Three-index conditions on a few orbitals: HNOH, (7e, 6o)

The model geometry is planar Cs, with these bond lengths in Å: N–O 1.34; N–H1 1.03; O–H2 0.97. Angles: H1–N–O 101°, H2–O–N 105°. Dihedral: H1–N–O–H2 180°. H is the Coulomb Hamiltonian of 7 electrons in the 6 natural orbitals of a ²A″ CASSCF/STO-3G solution, with 5 inner orbitals (5 a′) kept full. This finite model is defined by its integrals in double precision, and its lower bounds say nothing about the continuum.

Orbitals (Cs labels; main atomic weights):
1 (a″): π(N–O); O 2p 88%, N 2p 12%
2 (a′): mixed; N 2p 32%, O 2p 31%, H1 1s 19%
3 (a′): mixed; O 2p 33%, N 2p 24%, H1 1s 22%
4 (a″): π*(N–O); N 2p 88%, O 2p 12%
5 (a′): σ*(O–H2); H2 1s 62%, O 2p 29%
6 (a′): σ*(N–H1); H1 1s 56%, N 2p 32%

The determinant Φ with occupations |222100⟩ and unpaired spins up lies at −128.6679 hartree. E is H's lowest doublet eigenvalue, in millihartree (mEh) from there, and −E will be called the correlation energy. On which orbitals must T1 and T2′ be imposed to mend the DQG lower bound?

Energy bounds are rounded outwards (lower ones down, upper ones up). The gaps and percentages that follow come from the printed numbers.

⟨H⟩ is linear in the one- and two-electron density matrices (the moments), so its minimum under conditions that every state obeys is a lower bound, here certified in interval arithmetic. The minimizing moments are called the optimum. With annihilators a, occupations n = a†a and their total N, ⟨B†B⟩ ≥ 0 for any linear combination B of monomials aa (D), a†a† (Q) or a†a (G). For aaa (T1) or a†aa (T2), the three-electron terms cancel in ⟨B†B + BB†⟩ ≥ 0. T2′ is ⟨B†B + CC†⟩ ≥ 0, where C is of type a†aa and B adds single annihilators to it. With S_z = S = 1/2, the sum rules are ⟨X(N↑ − 4)⟩ = ⟨X(N↓ − 3)⟩ = ⟨XS₊⟩ = 0 for X = 1 or a†a.

Full CI (102 ²A″ functions) gives a state Ψ with the leading weights |222100⟩ 0.972, |211120⟩ 0.0054, |211102⟩ 0.0052, |220120⟩ 0.0045, |220102⟩ 0.0031, |202102⟩ 0.0024 and occupations 1.997, 1.978, 1.972, 1.003, 0.026, 0.025. Ψ proves E ≤ −44.7114 and is numerically exact, so a lower bound's gap to that is its own slack. DQG gives E ≥ −46.436 in 0.2 s, a gap of 1.7246 mEh, or 3.9% of the correlation energy.

Restricted to k orbitals, T1 and T2′ are matrices with one row for each operator, or C(2k,3) + 2k C(2k,2) + 2k rows. The DQG optimum, with (uncertified) occupations 1.994, 1.977, 1.972, 1.004, 0.028, 0.026, violates them by over 10⁻⁵ on 6 of the 15 pairs, 18 of the 20 triples and 15 of the 15 quadruples of orbitals. An eigenvalue is the least value of a condition's mean square over B with coefficients of norm 1. Each line below adds the conditions on one of the most violated sets to DQG, or on all sets of a size at once, as separate matrices.
orbitals | rows | lowest eigenvalue | E ≥ | DQG gap closed
{2,5} | 32 | −0.00066 | −46.433 | 0.2%
{2,3} | 32 | −0.00062 | −46.434 | 0.1%
{2,3,6} | 116 | −0.0024 | −46.258 | 10%
{3,5,6} | 116 | −0.0020 | −46.381 | 3.2%
{2,3,5} | 116 | −0.0013 | −46.340 | 5.6%
{2,3,5,6} | 288 | −0.0040 | −45.881 | 32%
{2,3,4,5} | 288 | −0.0034 | −46.137 | 17%
{1,2,3,6} | 288 | −0.0029 | −46.052 | 22%
{2,3,4,6} | 288 | −0.0028 | −45.903 | 31%
all pairs | 480 | – | −46.404 | 1.9%
all triples | 2320 | – | −46.127 | 18%
all quadruples | 4320 | – | −45.398 | 60%

Now grow the best of those quadruples, 2, 3 [mixed], 5 [σ*(O–H2)] and 6 [σ*(N–H1)], by adding each time the orbital that exposes the lowest eigenvalue. The DQG optimum violates T1 on the set. For B = a₆↓a₅↑a₃↑ (braces are anticommutators), {B†, B} = n₃↑n₅↑n₆↓ + (1−n₃↑)(1−n₅↑)(1−n₆↓) = 1 − n₃↑ − n₅↑ − n₆↓ + n₃↑n₅↑ + n₃↑n₆↓ + n₅↑n₆↓ has the mean 0.0004 in Ψ, but −0.0012 in that optimum.
The DQG optimum violates T2′ on the set. Take B₁ = a†₂↓a₆↓a₃↑ and B₂ = a†₃↓a₆↓a₃↑.
rounded mean of | Ψ | DQG
{B₁†, B₁} = (1−n₂↓)n₃↑n₆↓ + n₂↓(1−n₃↑)(1−n₆↓) = n₂↓ − n₂↓n₃↑ − n₂↓n₆↓ + n₃↑n₆↓ | 0.0081 | 0.0068
{B₂†, B₂} = n₃↑(1−n₃↓)n₆↓ + (1−n₃↑)n₃↓(1−n₆↓) | 0.0064 | 0.0030
{B₁†, B₂} = −[n₃↑n₆↓ − (1−n₃↑)(1−n₆↓)]a†₃↓a₂↓ = (1 − n₃↑ − n₆↓)a†₃↓a₂↓ | 0.0063 | 0.0055
In the last column the cross term's size exceeds the Cauchy–Schwarz limit √(0.0068×0.0030) = 0.0045. For B = B₁ − B₂, ⟨B†B + BB†⟩ = 0.0068 + 0.0030 − 2×0.0055 = −0.0012, against 0.0019 in Ψ. With 288 rows on {2,3,5,6} (0.4 s), E ≥ −45.881: 32% of the DQG gap is closed.

Adding orbital 1 or 4 would expose an eigenvalue of −0.0015 or −0.0013, so 1 [π(N–O)] is next. The previous optimum violates T1 on the enlarged set. Take B₁ = a₅↓a₂↓a₁↓ and B₂ = a₅↓a₃↓a₁↓.
rounded mean of | Ψ | optimum
{B₁†, B₁} = n₁↓n₂↓n₅↓ + (1−n₁↓)(1−n₂↓)(1−n₅↓) = 1 − n₁↓ − n₂↓ − n₅↓ + n₁↓n₂↓ + n₁↓n₅↓ + n₂↓n₅↓ | 0.0073 | 0.0070
{B₂†, B₂} = n₁↓n₃↓n₅↓ + (1−n₁↓)(1−n₃↓)(1−n₅↓) | 0.0045 | 0.0038
{B₁†, B₂} = [n₁↓n₅↓ − (1−n₁↓)(1−n₅↓)]a†₂↓a₃↓ = −(1 − n₁↓ − n₅↓)a†₂↓a₃↓ | 0.0057 | 0.0058
In the last column the cross term's size exceeds the Cauchy–Schwarz limit √(0.0070×0.0038) = 0.0052. For B = B₁ − B₂, ⟨B†B + BB†⟩ = 0.0070 + 0.0038 − 2×0.0058 = −0.0008, against 0.0004 in Ψ.
The previous optimum violates T2′ on the enlarged set. Take B₁ = a†₁↓a₆↑a₃↑ and B₂ = a†₁↓a₆↑a₂↑.
rounded mean of | Ψ | optimum
{B₁†, B₁} = (1−n₁↓)n₃↑n₆↑ + n₁↓(1−n₃↑)(1−n₆↑) = n₁↓ − n₁↓n₃↑ − n₁↓n₆↑ + n₃↑n₆↑ | 0.00764 | 0.00769
{B₂†, B₂} = (1−n₁↓)n₂↑n₆↑ + n₁↓(1−n₂↑)(1−n₆↑) | 0.00463 | 0.00374
{B₁†, B₂} = [(1−n₁↓)n₆↑ − n₁↓(1−n₆↑)]a†₃↑a₂↑ = −(n₁↓ − n₆↑)a†₃↑a₂↑ | −0.00589 | −0.00575
In the last column the cross term's size exceeds the Cauchy–Schwarz limit √(0.00769×0.00374) = 0.00536. For B = 2B₁ + 3B₂, ⟨B†B + BB†⟩ = 4×0.00769 + 9×0.00374 − 12×0.00575 = −0.00458, against 0.00155 in Ψ. With 580 rows on {1,2,3,5,6} (0.6 s), E ≥ −45.330: 64% of the DQG gap is closed.

Orbital 4 [π*(N–O)] comes last. The previous optimum violates T1 on the enlarged set. Take B₁ = a₄↓a₃↓a₂↑ and B₂ = a₄↓a₄↑a₁↓.
rounded mean of | Ψ | optimum
{B₁†, B₁} = n₂↑n₃↓n₄↓ + (1−n₂↑)(1−n₃↓)(1−n₄↓) = 1 − n₂↑ − n₃↓ − n₄↓ + n₂↑n₃↓ + n₂↑n₄↓ + n₃↓n₄↓ | 0.00746 | 0.00725
{B₂†, B₂} = n₁↓n₄↑n₄↓ + (1−n₁↓)(1−n₄↑)(1−n₄↓) | 0.00027 | 0.00015
{B₁†, B₂} = [n₄↓ + (1−n₄↓)]a†₂↑a†₃↓a₄↑a₁↓ = a†₂↑a†₃↓a₄↑a₁↓ | −0.00078 | −0.00154
In the last column the cross term's size exceeds the Cauchy–Schwarz limit √(0.00725×0.00015) = 0.00104. For B = B₁ + 4B₂, ⟨B†B + BB†⟩ = 0.00725 + 16×0.00015 − 8×0.00154 = −0.00267, against 0.00554 in Ψ.
The previous optimum violates T2′ on the enlarged set. Take B₁ = a†₄↑a₆↓a₄↓, B₂ = a†₆↑a₆↓a₃↓ and B₃ = a†₆↑a₆↓a₂↓.
rounded mean of | Ψ | optimum
{B₁†, B₁} = (1−n₄↑)n₄↓n₆↓ + n₄↑(1−n₄↓)(1−n₆↓) = n₄↑ − n₄↑n₄↓ − n₄↑n₆↓ + n₄↓n₆↓ | 0.98438 | 0.98434
{B₂†, B₂} = n₃↓(1−n₆↑)n₆↓ + (1−n₃↓)n₆↑(1−n₆↓) | 0.00115 | 0.00132
{B₃†, B₃} = n₂↓(1−n₆↑)n₆↓ + (1−n₂↓)n₆↑(1−n₆↓) | 0.00106 | 0.00107
{B₁†, B₂} = −[n₆↓ + (1−n₆↓)]a†₄↓a†₆↑a₄↑a₃↓ = −a†₄↓a†₆↑a₄↑a₃↓ | −0.02606 | −0.02629
{B₁†, B₃} = −[n₆↓ + (1−n₆↓)]a†₄↓a†₆↑a₄↑a₂↓ = −a†₄↓a†₆↑a₄↑a₂↓ | −0.02746 | −0.02899
{B₂†, B₃} = [(1−n₆↑)n₆↓ − n₆↑(1−n₆↓)]a†₃↓a₂↓ = −(n₆↑ − n₆↓)a†₃↓a₂↓ | 0.00046 | 0.00027
For B = B₁ + 12B₂ + 18B₃, the last column gives ⟨B†B + BB†⟩ = 0.98434 + 144×0.00132 + 324×0.00107 − 24×0.02629 − 36×0.02899 + 432×0.00027 = −0.03686, against 0.07814 in Ψ. With 1,024 rows on {1,2,3,4,5,6} (1.8 s), E ≥ −44.7156: 99.8% of the DQG gap is closed, and 0.0042 mEh (0.0094% of the correlation energy) is left.

Leaving one orbital out loses part of the full gain, from DQG to T1 and T2′ on all orbitals:
orbital | occupation in Ψ | E ≥ | share of the full gain lost
1 [π(N–O)] | 1.997 | −45.423 | 41%
2 [mixed] | 1.978 | −46.112 | 81%
3 [mixed] | 1.972 | −45.954 | 72%
4 [π*(N–O)] | 1.003 | −45.330 | 36%
5 [σ*(O–H2)] | 0.026 | −45.287 | 33%
6 [σ*(N–H1)] | 0.025 | −45.411 | 40%

So 5 of the 6 orbitals, with 57% of the rows, bring 64% of what all 6 gain.